How much do the electrons of At⁵⁶⁺ repel?

At⁵⁶⁺ (copper-like astatine) has 29 electrons and a fixed nucleus, with H = Σᵢ(−½∇ᵢ² − 85/rᵢ) + W (continuum, nonrelativistic, atomic units), where W sums 1/rᵢⱼ over 406 pairs. Bound ⟨W⟩ and ⟨Σ1/rᵢ⟩ in an exact ground state, of energy E.

Bounds are rounded outwards (lower ones down, upper ones up). The gap and percentages come from the printed numbers.

The Hartree–Fock determinant [Ar] 3d¹⁰ 4s ²S gives E ≤ −18778. So for any number t, a lower bound L on H + tW gives, in the ground state, t⟨W⟩ ≥ L − E ≥ L + 18778. Smearing the 29 electrons to Gaussians of width s lowers their repulsion, and their difference from a screening charge (charges q shaped like exp(−r²/a²)) has a positive Coulomb energy. Dropping that square gives Onsager's inequality W ≥ Σᵢu(rᵢ) − D, with u(r) = maxₛ[Σq erf(r/√(a² + s²))/r − 1/(√(2π)s)] and D = ΣΣqq′/√(π(a² + a′²)). That leaves independent electrons, whose lowest levels we add up. At t = 0, (q, a) = (1.6, 0.017), (4.9, 0.045), (12.5, 0.11), (9.9, 0.19) gives D ≤ 3023.65 (the unrounded sum of self-energies near 60.1, 213, 567, 206 and cross terms near 184, 203, 93.7, 582, 280, 636). At a few radii, with one term for each Gaussian and the smeared electron's self-energy last, adding the terms as rounded:

r | best s | u(r) | screened charge 85 − ru
0.01 | 0.012 | 81 + 117 + 127 + 59 − 33 = 351 | 81.5
0.02 | 0.015 | 63 + 110 + 126 + 58 − 27 = 330 | 78.4
0.05 | 0.024 | 31.5 + 81.8 + 117.5 + 57.0 − 16.6 = 271.2 | 71.4
0.1 | 0.038 | 16.0 + 48.2 + 97.0 + 52.9 − 10.5 = 203.6 | 64.6
0.2 | 0.070 | 8.0 + 24.5 + 60.6 + 41.5 − 5.7 = 128.9 | 59.2
0.5 | 0.21 | 3.20 + 9.79 + 24.93 + 19.55 − 1.90 = 55.57 | 57.2
1 | 0.46 | 1.60 + 4.89 + 12.47 + 9.86 − 0.87 = 27.95 | 57.1

Lower bounds on the filled levels of −½∇² − 85/r + u are 1s² −3278.26, 2s² −660.81, 2p⁶ −643.86, 3s² −244.69, 3p⁶ −236.69, 3d¹⁰ −221.78, 4s −125.46, so E ≥ −15994.08 − 3023.65 ≥ −19018. That gap, 240 or 1.3% of the upper bound's size, gets divided by t, so t can't be small, while a large t distorts the atom.

The ground state's kinetic energy is |E| (virial theorem), so rescaling it gives the sharper 2|E| − t⟨W⟩ ≤ 2√(|E||L|). As |E| − √(|E||L|) grows with |E| here, 18778 may stand for |E|. The table shows both versions.

t | L | ⟨W⟩, plain | ⟨W⟩, rescaled
−1 | −21901 | ≤ 3123 | ≤ 3003
−0.95 | −21748 | ≤ 3127 | ≤ 3012
−0.7 | −20997 | ≤ 3170 | ≤ 3082
−0.5 | −20412 | ≤ 3268 | ≤ 3200
−0.2 | −19564 | ≤ 3930 | ≤ 3890
0.2 | −18488 | ≥ 1450 | ≥ 1455
0.5 | −17723 | ≥ 2110 | ≥ 2140
0.7 | −17233 | ≥ 2207 | ≥ 2254
1 | −16529 | ≥ 2249 | ≥ 2320
1.5 | −15444 | ≥ 2222 | ≥ 2331
2 | −14479 | ≥ 2149 | ≥ 2289

At t = −1, the repulsion is gone, and L = −85²(2/2 + 8/8 + 18/18 + 1/32). Hence ⟨W⟩ ≤ 2(18778 − √(18778 × 21901))/(−1) ≤ 3003.

At t = 1.5, with u and D multiplied by 2.5, (q, a) = (1.8, 0.018), (6.4, 0.055), (14.2, 0.17), (6.4, 0.32) gives 2.5D ≤ 5815.85 (the unrounded sum of self-energies near 180, 743, 1183, 128 and cross terms near 562, 422, 101, 1435, 356, 708) and, per electron, the lower bounds 1s² −2902.85, 2s² −393.65, 2p⁶ −359.71, 3s² −71.30, 3p⁶ −58.88, 3d¹⁰ −35.96, 4s −20.76, so H + tW ≥ −9627.50 − 5815.85 ≥ −15444. Hence ⟨W⟩ ≥ 2(18778 − √(18778 × 15444))/1.5 ≥ 2331.

So 2331 ≤ ⟨W⟩ ≤ 3003, around the determinant's 2900. The width is 23% of that value and 2.8 times the energy gap, and rescaling removed 23% of the plain interval. The virial theorem also gives 85⟨Σ1/rᵢ⟩ = ⟨W⟩ + 2|E|, so ⟨Σ1/rᵢ⟩ is between (2331 + 37556)/85 ≥ 469.2 and (3003 + 38036)/85 ≤ 482.9. The determinant has 2 × 84.46 + 2 × 20.02 + 6 × 20.04 + 2 × 8.03 + 6 × 7.96 + 10 × 7.88 + 1 × 4.13 ≈ 476.0, subshell by subshell. The ratio of repulsion to nuclear attraction, ⟨W⟩/(⟨W⟩ + 2|E|), lies between 0.057 and 0.075.